A two-dimensional donor with Rashba and Dresselhaus couplings, in an in-plane Zeeman field

In effective atomic units, H = ½p² + 1.25σ_xp_y − 0.75σ_yp_x − σ_x − 1/r, with Pauli matrices σ. The Rashba and Dresselhaus constants are 1 and 0.25, with x along [110]. Enclose E, the lowest level with even parity under x → −x combined with σ_x, in the 2D continuum.

Bounds, including intermediate ones, are rounded outwards (lower ones down, upper ones up), and each ε up to which W ≥ 0 is proved is rounded down. Gaps and percentages come from the printed numbers.

Without the attraction, H₀ has the lowest band ½p² − √((1.25p_y − 1)² + (0.75p_x)²). At its minimum the spin lies along the field, and the energy is E₀ = −1.25²/2 − 1 = −57/32. Below, a label (m, spin) stands for its normalized projection on the mirror sector, so that m = 0 with ↑ has the spinor (|↑⟩ + |↓⟩)/√2.

Absorbing the coupling into a matrix gauge field costs at most (0.5625 + 1.5625)/2, so the diamagnetic inequality gives E ≥ −2 − 1.0625 − 1 = −4.0625. Giving 0.305p² to the attraction puts its lowest level in this sector, n = 1/2, at −2/0.61. Then the band of H₀ − 0.305p² starts at −1.25²/0.78 − 1 = −937/312. Together, E ≥ −6.282. From above, the trial function e^(−λr) with n, m, spin = 1/2, 0, ↑ has ⟨H⟩ = 0.5λ² − 2λ − 1, and λ = 2 gives E ≤ −3.

To prove E ≥ ε, show that H − ε has no negative eigenvalue. For a share t of the kinetic energy, write H − ε = [t(p² + λ²)/2 − 1/r] + W. The bracket is diagonal in the Sturmians, which are Coulomb functions with the common exponent λ and ⟨1/r⟩ = 1. Its entries are tλn − 1, with n = radial nodes + |m| + ½, so only the first few are negative. If W ≥ 0, then W ≥ WP(PWP)⁻¹PW for any projector P (Aronszajn), and with P on a few Sturmians that leaves a finite matrix. For one function φ, with w = ⟨s, Wφ⟩ on each Sturmian s, the determinant changes sign, so that one negative eigenvalue is lifted, if ⟨φ, Wφ⟩ + Σw²/(tλn − 1) < 0. Sturmians left out of a table have w = 0.

Take t = 0.53, λ = 2.5 and ε = −4.33. Then the band of H₀ − 0.265p² starts at −1.25²/0.94 − 1 ≥ −2.66224. That is at least ε + tλ²/2 = −2.67375, so W ≥ 0. For the single Sturmian φ with n, m, spin = 1/2, 0, ↑,
  Wφ = [0.5875/r + 1.205 + 1.25σ_xp_y − 0.75σ_yp_x − σ_x]φ.
The table has each operator's element between s and φ at λ = 1. By scaling, w is their sum with the weights 1.205/2.5 = 0.482, 1.25, −0.75 and −1/2.5 = −0.4, plus 0.5875 for s = φ.
s (n, m, spin) | overlap | σ_xp_y | σ_yp_x | σ_x | w | tλn − 1 | w²/(tλn − 1)
1/2, 0, ↑ | 1/2 | 0 | 0 | 1/2 | 0.62850 | −0.3375 | −1.1704
3/2, 0, ↑ | −1/2 | 0 | 0 | −1/2 | −0.041000 | 0.9875 | 0.00170
3/2, 1, ↑ | 0 | √2/4 | √2/4 | 0 | 0.17678 | 0.9875 | 0.031647
3/2, 1, ↓ | 0 | √2/4 | −√2/4 | 0 | 0.70711 | 0.9875 | 0.50633
The last column and ⟨φ, Wφ⟩ = 0.62850 add up to −0.0022 < 0. That lifts the bracket's only negative entry, so E ≥ −4.33.

A mixture φ = Σ c·s does better, at t = 0.47, λ = 2.5 and ε = −3.96. Then the band of H₀ − 0.235p² starts at −1.25²/1.06 − 1 ≥ −2.47406. That covers ε + tλ²/2 = −2.49125. With ⟨X⟩ for ⟨s, Xφ⟩ at λ = 2.5,
  w = ⟨s, Wφ⟩ = 1.325·n·c + 0.835⟨1⟩ + 1.25⟨σ_xp_y⟩ − 0.75⟨σ_yp_x⟩ − ⟨σ_x⟩.
s (n, m, spin) | c | ⟨1⟩ | ⟨σ_xp_y⟩ | ⟨σ_yp_x⟩ | ⟨σ_x⟩ | w | tλn − 1 | w²/(tλn − 1)
1/2, 0, ↑ | 15 | 3.0000 | −1.4142 | 0.70711 | 3.0000 | 7.1444 | −0.4125 | −123.74
3/2, 0, ↑ | 0 | −3.0000 | 0 | 0 | −3.0000 | 0.49500 | 0.7625 | 0.321
3/2, 1, ↑ | −1 | −0.60000 | 5.3033 | 5.3033 | −1.8000 | 1.9632 | 0.7625 | 5.0546
3/2, 1, ↓ | −3 | −1.8000 | 5.3033 | −5.3033 | −0.60000 | 3.7411 | 0.7625 | 18.355
5/2, 0, ↑ | 0 | 0 | 1.4142 | −0.70711 | 0 | 2.2981 | 1.9375 | 2.7258
5/2, 1, ↑ | 0 | 0.346410 | 0 | 0 | 1.03923 | −0.74998 | 1.9375 | 0.290
5/2, 1, ↓ | 0 | 1.03923 | 0 | 0 | 0.346410 | 0.52135 | 1.9375 | 0.140
5/2, 2, ↑ | 0 | 0 | −2.5981 | −2.5981 | 0 | −1.2991 | 1.9375 | 0.871
5/2, 2, ↓ | 0 | 0 | −0.86603 | 0.86603 | 0 | −1.7321 | 1.9375 | 1.5485
Here Σ cw = 93.98 and the last column sums to −94.43. Their total is negative, so E ≥ −3.96.

Now P takes all Sturmians with n ≤ N. The upper bound is Rayleigh–Ritz's in the same shells, with its own λ, and both are checked in interval arithmetic.
N | functions | λ | t | lower | upper | gap/binding | seconds, given λ
1/2 | 1 | 2.6 | 0.51 | −4.33 | −3.00 | 0.63 | 0.009
3/2 | 4 | 2.6 | 0.45 | −3.947 | −3.827 | 0.056 | 0.009
5/2 | 9 | 2.6 | 0.44 | −3.9112 | −3.8981 | 0.0062 | 0.009
9/2 | 25 | 2.6 | 0.44 | −3.907064 | −3.906959 | 4.9e-5 | 0.01
13/2 | 49 | 2.6 | 0.44 | −3.90703383 | −3.90703306 | 3.6e-7 | 0.01
The binding energy obeys 2.12578306 ≤ E₀ − E ≤ 2.12578383, and relative gaps use its lower end. The earlier lower bounds fall short of the best upper one by 7.3% (diamagnetic inequality), 112% (shared kinetic energy), 20% (one-function projection) and 2.5% (mixture).

Perturbation theory from −2 adds −1 at first order, and −1.0625 (|m| = 1) at second order. Its total, −4.063, is below the best lower bound by 7.3% of the binding energy.

Keeping only the lowest angular momenta, at N = 9/2 and the same λ, with t searched afresh:
max abs(m) | its weight in ψ at N = 13/2 (uncertified) | lower | upper
0 | 0.7915 | −4.32 | −2.99
1 | 0.1959 | −3.930 | −3.862
2 | 0.0117 | −3.9089 | −3.9033
3 | 8.8e-4 | −3.90715 | −3.90676

At N = 9/2 and λ = 2.6, a small t leaves more Sturmians with tλn < 1, and a large t makes W ≥ 0 fail sooner:
t | 1/(tλ) | W ≥ 0 is proved up to ε = | lower
0.04 | 9.62 | −1.950 | none found
0.1 | 3.85 | −2.207 | −3.9087
0.2 | 1.92 | −2.653 | −3.90732
0.44 | 0.874 | −3.883 | −3.907064
0.71 | 0.542 | −6.094 | −6.10

The best Ritz function's moments (uncertified), with the first trial's in brackets, are ⟨1/r⟩ ≈ 4.13 (4.00), ⟨r⟩ ≈ 0.478 (0.500), ⟨σ_xp_y⟩ ≈ −1.19 (0), ⟨σ_yp_x⟩ ≈ 0.350 (0) and ⟨σ_x⟩ ≈ 0.963 (1.00).

Other levels, bounded the same way:
sector | level | lower | upper | level − E ≥ | ≤
odd mirror parity | 1 | −2.2400 | −2.2399 | 1.6670 | 1.6672

The sector's lowest level of H + gσ_x is concave in g, and its slope is the mean ⟨σ_x⟩. So the chords between lower bounds at ±g and E ≤ −3.90703306 enclose that mean.
g | lower at g | lower at −g | mean ≥ | ≤
0.3 | −3.61926652 | −4.19701964 | 0.9592 | 0.9667
0.03 | −3.87814524 | −3.93594433 | 0.96292 | 0.96371
0.003 | −3.90414397 | −3.90992391 | 0.96303 | 0.96362